Young-diagram inequalities for an SU(3) strip with three sites, two squares and one hexagon per cell

For each n ∈ ℤ, the sites aₙ, bₙ and cₙ have three states (colours), P swaps two sites, and

H = Σₙ [−P(aₙ, bₙ) + P(aₙ, cₙ) + P(cₙ, aₙ₊₂) − P(aₙ, aₙ₊₁) − P(bₙ, bₙ₊₁)].

Bound the ground-state energy per cell, e, in exact rationals.

Bounds and percentage ranges are rounded outwards (lower ends down, upper ends up), but values after ≈ are rounded to the nearest. The gap and percentages come from the printed bounds.

Averaged over n, let x = ⟨P(aₙ, bₙ)⟩, y = ⟨P(aₙ, cₙ) + P(cₙ, aₙ₊₂)⟩/2, z = ⟨P(aₙ, aₙ₊₁)⟩ and u = ⟨P(bₙ, bₙ₊₁)⟩, so that e = −x + 2y − z − u. A block here is two groups of sites, with one coupling inside each and one between them. The sum P(A) of all swaps in a group equals Σ(column − row) over the boxes of its Young diagram, which has at most three rows and is written by row lengths. The swaps across are P(A; B) = P(A ∪ B) − P(A) − P(B), and α⊗β → γ gives the diagrams of A, B and A ∪ B. A block's lowest level, averaged over its images under the lattice's symmetries, is a linear inequality on the means, and a linear program combines these.

Single bonds give x ≤ 1, y ≥ −1, z ≤ 1 and u ≤ 1, so e ≥ −1 − 2 − 1 − 1 = −5. Such blocks of three, four, five or six gain nothing in x, y, z and u alone.

Bring in the uncoupled p = ⟨P(aₙ, aₙ₊₂)⟩, which must cancel in the end:
- P(a₁, c₁, c₃; a₃) is least for [21]⊗[1] → [211], at −2 − 0 = −2, so 2y + p ≥ −2.
- 2P(a₁, a₃; c₁) − P(a₁, a₃) is least for [11]⊗[1] → [111], at 2(−3 + 1) − (−1) = −3, tied with [2]⊗[1] → [21], so 4y − p ≥ −3.
- −2P(a₁, a₃; a₂) + P(a₁, a₃) is least for [11]⊗[1] → [21], at −2(0 + 1) + (−1) = −3, tied with [2]⊗[1] → [3], so −4z + p ≥ −3.
Then e = −x + (1/6)(2y + p) + (5/12)(4y − p) + (1/4)(−4z + p) − u ≥ −1 − 1/3 − 5/4 − 3/4 − 1 = −13/3 ≈ −4.3333. An optimal point is x = 1, y = −5/6, z = 2/3, u = 1, p = −1/3.

Bring in the uncoupled q = ⟨P(aₙ, bₙ₊₁) + P(bₙ, aₙ₊₁)⟩/2, which must cancel in the end:
- −2P(b₁, a₂; b₂) + P(b₁, a₂) is least for [11]⊗[1] → [21], at −2(0 + 1) + (−1) = −3, tied with [2]⊗[1] → [3], so −2x − 2u + q ≥ −3.
- −2P(a₁, a₃; b₂) + P(a₁, a₃) is least for [11]⊗[1] → [21], at −2(0 + 1) + (−1) = −3, tied with [2]⊗[1] → [3], so p − 4q ≥ −3.
Then e = (1/2)(−2x − 2u + q) + (1/12)(2y + p) + (11/24)(4y − p) + (1/4)(−4z + p) + (1/8)(p − 4q) ≥ −3/2 − 1/6 − 11/8 − 3/4 − 3/8 = −25/6 ≈ −4.1667. An optimal point is x = 5/6, y = −5/6, z = 2/3, u = 1, p = −1/3, q = 2/3.

All two-group blocks of up to six among nine consecutive sites (ordered a₁, b₁, c₁, a₂, …), with 18 unknowns, give e ≥ −112/27 ≈ −4.1481 from 11 inequalities, a separate certificate that is not printed. The uncoupled p and q were picked with hindsight, by trying subsets of the means in this program's certificate.

From above, take products of antisymmetrized blocks. A swap is −1 inside one, and between blocks its mean is the chance of equal colours. Periods of 1, 2, 3 and 4 cells were searched.
- Single sites, repeated every cell: give colour 1 to a₁, b₁ and colour 2 to c₁. Then x = 1, y = 0, z = 1 and u = 1, so e ≤ −3.
- Pairs: nothing lower was found.
- Up to three sites: nothing lower was found.

Numerically, weighted clusters of 9 sites certify e ≥ −3.843 (1 s for the best cluster tried), and a matrix-product state of bond dimension 32 certifies e ≤ −3.587 (9 s). The gap between the rational bounds −112/27 (from all two-group blocks) and −3 is 1.15, about 35% of the best upper bound's depth below the infinite-temperature energy of −1/3. By the numerical bounds, the rational lower bound's own error is 26 to 49% of that gap.

The matrix-product state has x = 0.898, y = −0.427, z = 0.841, u = 0.995, p = 0.834 and q = 0.868 (uncertified). Its excess over −25/6, which includes its own error, is the sum of each inequality's slack times its multiplier:

inequality | slack | multiplier | product
−2x − 2u + q ≥ −3 | 0.082 | 1/2 | 0.041
2y + p ≥ −2 | 1.980 | 1/12 | 0.165
4y − p ≥ −3 | 0.458 | 11/24 | 0.210
−4z + p ≥ −3 | 0.470 | 1/4 | 0.118
p − 4q ≥ −3 | 0.362 | 1/8 | 0.045

These products, from the rounded means, add up to 0.579.